The mean square radius and inner probability of an electron screened by a frozen 1s cloud, for l = 1

One particle moves in the 3D continuum with H = −½∇² + V, where V = −7/r + (−1/r − 15/2) exp(−15r). Its lowest state with angular momentum l = 1 is ψ, with energy E₀. Enclose the mean square radius ⟨r²⟩ and the inner probability P that r < 1, using trial functions that are r exp(−κr) times a polynomial of n terms. Bounds are rounded outwards. Widths are taken from the printed bounds; other table entries, intermediate steps and diagnostics use unrounded values.

The bound τ is rounded up, except where it multiplies another number. The table's energies E are rounded up too.

The cloud's potential is positive, so V ≥ −8/r, and the second l = 1 level is at least that Coulomb problem's, β = −32/9.

Take the radial trial function φ = (1 − r/10)g, with g = r exp(−7r/2). Averages over the density g²r² are [rᵏ exp(−μr)] = (16807/24)(k + 4)!/(7 + μ)^(k + 5). Hφ = hg, with h = 1/(5r) − 259/40 + 49r/80 + (−1/r − 37/5 + 3r/4) exp(−15r). The squared norm is 1 − 1/7 + 3/490 = 423/490, while [(1 − r/10)h] ≈ 7/20 − 1299/200 + 9/10 − 3/80 − 0.01793657 − 0.02380673 + 0.001104359 − 1.516051×10⁻⁵ ≈ −5.32315 and [h²] ≈ 32.8612. So E ≈ −6.1663, which before rounding leaves the variance σ² ≈ 0.042944. By Temple and Eckart, φ's angle to ψ has tan θ ≤ τ = σ/(β − E) = 0.20723/2.6107 ≈ 0.07938.

A small angle alone does not bound an unbounded A. But expanding ⟨ψ|A|φ⟩ about either state shows that their means differ by at most τ(Δ + Δ_ψ), where Δ and Δ_ψ are the standard deviations of A in φ and ψ. For A = r², φ has ⟨A⟩ = 568/987 ≈ 0.5755 and ⟨A²⟩ = 29840/48363, so Δ = 0.5346. The gap limits ψ's spread: Aψ's excited part has the energy ½⟨A′²⟩, so Δ_ψ² ≤ ⟨A′²⟩/(2(β − E)) = 0.7661⟨r²⟩. The unknown X = ⟨r²⟩ then obeys X ≤ 0.6179 + 0.06947√X, so X ≤ 0.6750. From below, A ≥ 0 is enough (Weinhold): ⟨A⟩ ≥ ⟨ψ|A|φ⟩²/0.5755 ≥ (0.5755 − 0.07938×0.5346)²/(0.5755(1 + τ²)) ≈ 0.4906.

In φ, P = 1 − 168.68 exp(−7) ≈ 0.8462 = sin²(1.168). A projector's angle changes by at most θ ≤ 0.07921, so P lies in [0.784, 0.899].

Each row takes the round κ with the least τ, in a range set by a numerical estimate of ⟨r⟩, with round coefficients up to n = 2 and Ritz vectors beyond, all evaluated in exact rationals. The times leave out the search:
n | κ | ms | E | σ | τ | ⟨r²⟩ in φ | in ψ | P in φ | in ψ
1 | 11/3 | 0.4 | −6.16105 | 0.249 | 0.0957 | 0.5579 | [0.458, 0.677] | 0.8553 | [0.782, 0.916]
2 | 7/2 | 1 | −6.16630 | 0.207 | 0.0794 | 0.5755 | [0.490, 0.675] | 0.8462 | [0.784, 0.899]
3 | 13/3 | 2 | −6.16861 | 0.0736 | 0.0282 | 0.5977 | [0.566, 0.633] | 0.8333 | [0.811, 0.854]
4 | no smaller τ found | – | – | – | – | – | – | – | –
6 | 5 | 7 | −6.16884 | 0.0277 | 0.0107 | 0.6013 | [0.589, 0.615] | 0.8323 | [0.824, 0.841]
8 | 5 | 9 | −6.16885 | 0.00288 | 0.00111 | 0.6014 | [0.6001, 0.6028] | 0.8323 | [0.8314, 0.8331]
12 | 13/2 | 20 | −6.16885 | 0.000407 | 0.000156 | 0.60140 | [0.60122, 0.60160] | 0.83228 | [0.83216, 0.83240]

The last intervals are 0.063% and 0.029% of their middles wide. Finite differences (uncertified) give ⟨r²⟩ = 0.6014 and P = 0.8323, and the rest of the spectrum from −2.74, so β keeps 76% of the gap. The worked φ's true tan θ is 0.024, against 0.080. For ⟨r²⟩, the true Δ_ψ is 0.563, against the last row's bound of 0.679.